Which solvable potential comes closest to a Green–Sellin–Zachor potential?

In the continuum in three dimensions, H = −½∇² + V(r) in atomic units, with V(r) = −(1 + 5/(1 + 1.5(e^(2r) − 1)))/r. With n radial nodes, bound the levels (n = 0, ℓ = 3), (n = 0, ℓ = 4), (n = 3, ℓ = 0) and (n = 2, ℓ = 3) by pointwise comparison with solvable potentials. Errors, in brackets, are relative to the binding energy.

Bounds are rounded outwards (lower ones down, upper ones up). Errors and the gap come from the printed numbers.

Let U be V plus the centrifugal term. If U − W ≥ c everywhere, min–max puts each level above c plus W's level, and U − W ≤ c puts it below. Each c is proved in interval arithmetic, for rounded parameters. Only some of the forms tried are listed. On each side the last is the best, leaving aside any that barely improves on a simpler one. Errors are measured from the middle of the node count's interval.

For n = 0, ℓ = 3, U = −(1 + 5/(1 + 1.5(e^(2r) − 1)))/r + 6/r², and a validated node count gives −0.031250542 < E < −0.031250541.
- The Kratzer form, W = ½[s(s − 1)/r² − b/r], has the level ½[−b²/(2n + 2s)²]. With s = 3.78 and b = 1.82: W = 5.2542/r² − 0.91/r and U − W ≥ −0.002716, tightest at r ≈ 17. Adding ½[−(1.82/7.56)²] ≈ −0.028978 gives E ≥ −0.03170 (1.4%).
- The oscillator form, W = ½[s(s − 1)/r² + b²r²], has the level ½[b(4n + 2s + 1)]. With s = 4 and b = 0.0111: W = 6/r² + 0.000061605r² and U − W ≤ −0.07464, tightest at r ≈ 20. Adding ½[0.0111·9] ≈ 0.04995 gives E ≤ −0.0246 (21%).
- Coulomb, with s = 4 and b = 2: W = 6/r² − 1/r and U − W ≤ 0, tightest at r = ∞. Adding ½[−(2/8)²] ≈ −0.031250000 gives E ≤ −0.03125000 (0.0017%).
- From above, the search found no gain from moving s away from 4 in the Coulomb form.
The gap is 1.4%. This is how far the two best curves lie from U:
r | 7.9 | 12 | 17 | 24 | 32
probability inside r | 2% | 15% | 48% | 85% | 98%
Kratzer, below | 0.003274 | 0.000395 | 0.000003 | 0.000261 | 0.000632
Coulomb, above | 6×10⁻⁸ | 1×10⁻¹¹ | under 10⁻¹² | under 10⁻¹² | under 10⁻¹²

For n = 0, ℓ = 4, U = −(1 + 5/(1 + 1.5(e^(2r) − 1)))/r + 10/r², and a validated node count gives −0.0200000023 < E < −0.0200000022.
- Kratzer, with s = 4.83 and b = 1.88: W = 9.24945/r² − 0.94/r and U − W ≥ −0.0012, tightest at r ≈ 25. Adding ½[−(1.88/9.66)²] ≈ −0.018938 gives E ≥ −0.02014 (0.70%).
- Oscillator, with s = 5 and b = 0.00611: W = 10/r² + 0.00001866605r² and U − W ≤ −0.05013, tightest at r ≈ 30. Adding ½[0.00611·11] ≈ 0.03361 gives E ≤ −0.0165 (18%).
- Coulomb, with s = 5 and b = 2: W = 10/r² − 1/r and U − W ≤ 0, tightest at r = ∞. Adding ½[−(2/10)²] ≈ −0.02000000000 gives E ≤ −0.0200000000 (0.000011%).

For n = 3, ℓ = 0, U = −(1 + 5/(1 + 1.5(e^(2r) − 1)))/r, and a validated node count gives −0.04804 < E < −0.04803.
- The Eckart form, W = ½[s(s − 1)α²/sinh²(αr) − bα coth(αr)], has the level ½[−b²/(2n + 2s)² − α²(n + s)²] if b > 2α(n + s)². With α = 0.25, s = 0.76 and b = 7.86: W = −0.0057/sinh²(0.25r) − 0.9825 coth(0.25r) and U − W ≥ 0.88804, tightest at r ≈ 0.098 and 8.7. Adding ½[−(7.86/7.52)² − 0.94²] ≈ −0.98803 gives E ≥ −0.1000 (108%).
- Coulomb, with s = 1 and b = 2: W = −1/r and U − W ≤ 0, tightest at r = ∞. Adding ½[−(2/8)²] ≈ −0.03125 gives E ≤ −0.0312 (35%).

For n = 2, ℓ = 3, U = −(1 + 5/(1 + 1.5(e^(2r) − 1)))/r + 6/r², and a validated node count gives −0.013889211 < E < −0.013889210.
- Kratzer, with s = 3.78 and b = 1.91: W = 5.2542/r² − 0.955/r and U − W ≥ −0.000679, tightest at r ≈ 33. Adding ½[−(1.91/11.56)²] ≈ −0.013650 gives E ≥ −0.01433 (3.2%).
- Oscillator, with s = 4 and b = 0.0016: W = 6/r² + 0.00000128r² and U − W ≤ −0.02051, tightest at r ≈ 73. Adding ½[0.0016·17] ≈ 0.01360 gives E ≤ −0.0069 (50%).
- Coulomb, with s = 4 and b = 2: W = 6/r² − 1/r and U − W ≤ 0, tightest at r = ∞. Adding ½[−(2/12)²] ≈ −0.013888889 gives E ≤ −0.01388888 (0.0024%).

By these comparisons, the step from (n = 3, ℓ = 0) up to (n = 0, ℓ = 3) is between −0.001 and 0.069, which leaves their order open.